Certified bond orders and charges of 1H-1,2,4-triazole in the Pariser–Parr–Pople model

The molecule is C₂H₃N₃, with the SMILES c1nc[nH]n1. Its five heavy atoms, numbered in that order, have one π orbital each, and the five bonds are 1–2–3–4–5 and 1–5. The Hamiltonian is H = −t Σ hᵢⱼ + Σ εᵢnᵢ + U Σ nᵢ↑nᵢ↓ + Σ Vᵢⱼ(nᵢ − zᵢ)(nⱼ − zⱼ), where hᵢⱼ = Σσ (c†ᵢσ cⱼσ + h.c.) hops along a bond. Here t = 2.4 eV and U = 11.26 eV. The site energy εᵢ is −2 eV on nitrogens 2 and 5, −10 eV on nitrogen 4, and 0 elsewhere. The core charge zᵢ is 2 on atom 4, and 1 elsewhere. The geometry is idealized as flat, with bonds of 1.4 Å and regular rings. The last sum has each pair of atoms once. At r Å apart, Vᵢⱼ is Ohno's form U/√(1 + (Ur/14.4)²) rounded to 0.01 eV, which at the shortest distances gives 7.59 eV at 1.40 Å and 5.54 eV at 2.265 Å.

Consider the lowest state of this finite lattice model with six π electrons and total spin S = Sᶻ = 0, or the equal mixture if there are several. We bound its expectation values of 12 local operators X, such as h₃₄, n₅, n₁↑n₁↓ and S₃·S₄. A bond's order is ⟨hᵢⱼ⟩/2.

Bounds are rounded outwards (lower ones down, upper ones up, after a tiny safety margin that can shift even round values). Ratios and percentages come from the printed numbers.

The Hückel levels are −11.227, −4.578, −2.701, 1.490 and 3.016 eV, so six free electrons close a shell below a gap of 4.191 eV. Atom by atom, the frontier orbitals are (0.32, −0.38, −0.43, −0.10, 0.74) at −2.701 eV and (0.43, 0.20, −0.71, 0.25, −0.46) at 1.490 eV. A numerical eigenvector of spin 0 over 100 determinants shows that the lowest singlet has ⟨H⟩ ≤ −24.8175 eV, against −24.3370 eV for the best determinant found, a correlation energy of 0.4805 eV. So that singlet's ⟨X⟩ lies between the least and greatest values over all moments that obey its ceiling on ⟨H⟩, make ⟨A†B⟩ a positive semidefinite matrix, and have ⟨A†Z⟩ = 0 for Z = Σnᵢ − 6 and the total Sᶻ and S⁺. They are also invariant under spin rotations. A and B run over 1, cᵢσ, nᵢ, nᵢ↑nᵢ↓, cᵢ↑cᵢ↓ and the spins Sᵢ and the families below, together with adjoints, spin-rotated images and i ↔ j.

level | added | moments | ⟨H⟩ ≥ | room under the ceiling | room/correlation energy | seconds for all X
1 | nᵢ↓cᵢ↑ on the 5 atoms | 110 | −26.3032 | 1.4857 | 309% | 2.0
2 | c†c and cc on all 10 pairs (the D, Q and G conditions); Sᶻᵢcⱼ↑ + S⁻ᵢcⱼ↓ on the 5 bonds | 325 | −24.8486 | 0.0311 | 6.5% | 9.2
3 | nᵢcⱼ↑ on the 5 bonds; c†ⱼ↓cᵢ↑cᵢ↓ on the 5 bonds; Sᶻᵢcₖ↑ + S⁻ᵢcₖ↓ on the 5 pairs i, k two bonds apart | 710 | −24.8282 | 0.0107 | 2.2% | 44
4 | stationarity conditions, ⟨[H, A†B]⟩ = 0, true of any eigenstate, for A and B of the form cᵢ↑ or nᵢ↓cᵢ↑ | 720 | −24.8281 | 0.0106 | 2.2% | 41

Each end of each interval on ⟨X⟩ has its own verified certificate.

X | free electrons | level 1 | level 2 | level 3 | level 4 | trial state
h₁₂ | 1.057 | [0.36, 1.87] | [1.13, 1.37] | [1.1874, 1.3237] | [1.2436, 1.2683] | 1.2585
h₁₅ | 1.591 | [0.42, 1.88] | [1.20, 1.43] | [1.2518, 1.3789] | [1.3025, 1.3283] | 1.3190
h₂₃ | 1.484 | [0.34, 1.84] | [1.09, 1.33] | [1.1502, 1.2849] | [1.2056, 1.2300] | 1.2203
h₃₄ | 0.741 | [0.46, 1.86] | [1.22, 1.44] | [1.2752, 1.3932] | [1.3215, 1.3459] | 1.3375
h₄₅ | 0.422 | [0.18, 1.63] | [0.82, 1.04] | [0.8706, 0.9923] | [0.9210, 0.9414] | 0.9315
h₃₄ − h₄₅ | 0.319 | [−0.86, 1.49] | [0.23, 0.58] | [0.3054, 0.5014] | [0.3848, 0.4202] | 0.4060
n₁ | 0.763 | [0.33, 1.43] | [0.759, 0.926] | [0.7912, 0.8889] | [0.8337, 0.8459] | 0.8387
n₅ | 1.389 | [0.85, 1.86] | [1.344, 1.502] | [1.3789, 1.4707] | [1.4190, 1.4312] | 1.4259
n₁↑n₁↓ | 0.146 | [−0.01, 0.53] | [0.097, 0.176] | [0.1129, 0.1588] | [0.1306, 0.1401] | 0.1353
n₅↑n₅↓ | 0.482 | [0.08, 0.87] | [0.412, 0.542] | [0.4424, 0.5181] | [0.4742, 0.4866] | 0.4812
S₃·S₄ | −0.052 | [−0.62, 0.62] | [−0.270, −0.179] | [−0.2480, −0.1965] | [−0.2280, −0.2153] | −0.2215
S₄·S₅ | −0.017 | [−0.55, 0.55] | [−0.124, −0.056] | [−0.1067, −0.0690] | [−0.0942, −0.0795] | −0.0867

Level 2 proves that bond 3–4 has a higher order than 4–5, that the interaction lowers ⟨S₃·S₄⟩, that atom 5 has a negative π charge and that atom 1 has a positive π charge. Level 4 proves that the interaction lowers ⟨n₁↑n₁↓⟩. Subtracting level 4's intervals of h₃₄ and h₄₅ would give [0.3801, 0.4249], 1.27 times as wide as bounding the difference itself. Stationarity narrows the intervals by 61% for S₄·S₅ up to 88% for n₁.

A worse trial state raises the ceiling. At level 3 the interval for h₄₅ then grows like this:

ceiling raised by | room | interval | width/√room
0 | 0.0107 | [0.8706, 0.9923] | 1.2
0.01 | 0.0207 | [0.8463, 1.0159] | 1.2
0.03 | 0.0407 | [0.8114, 1.0495] | 1.2
0.2 | 0.2107 | [0.6533, 1.1960] | 1.2

From the first row to the third, the width goes as the room to the power 0.50, near the ½ expected if the least energy at fixed ⟨X⟩ is quadratic in ⟨X⟩.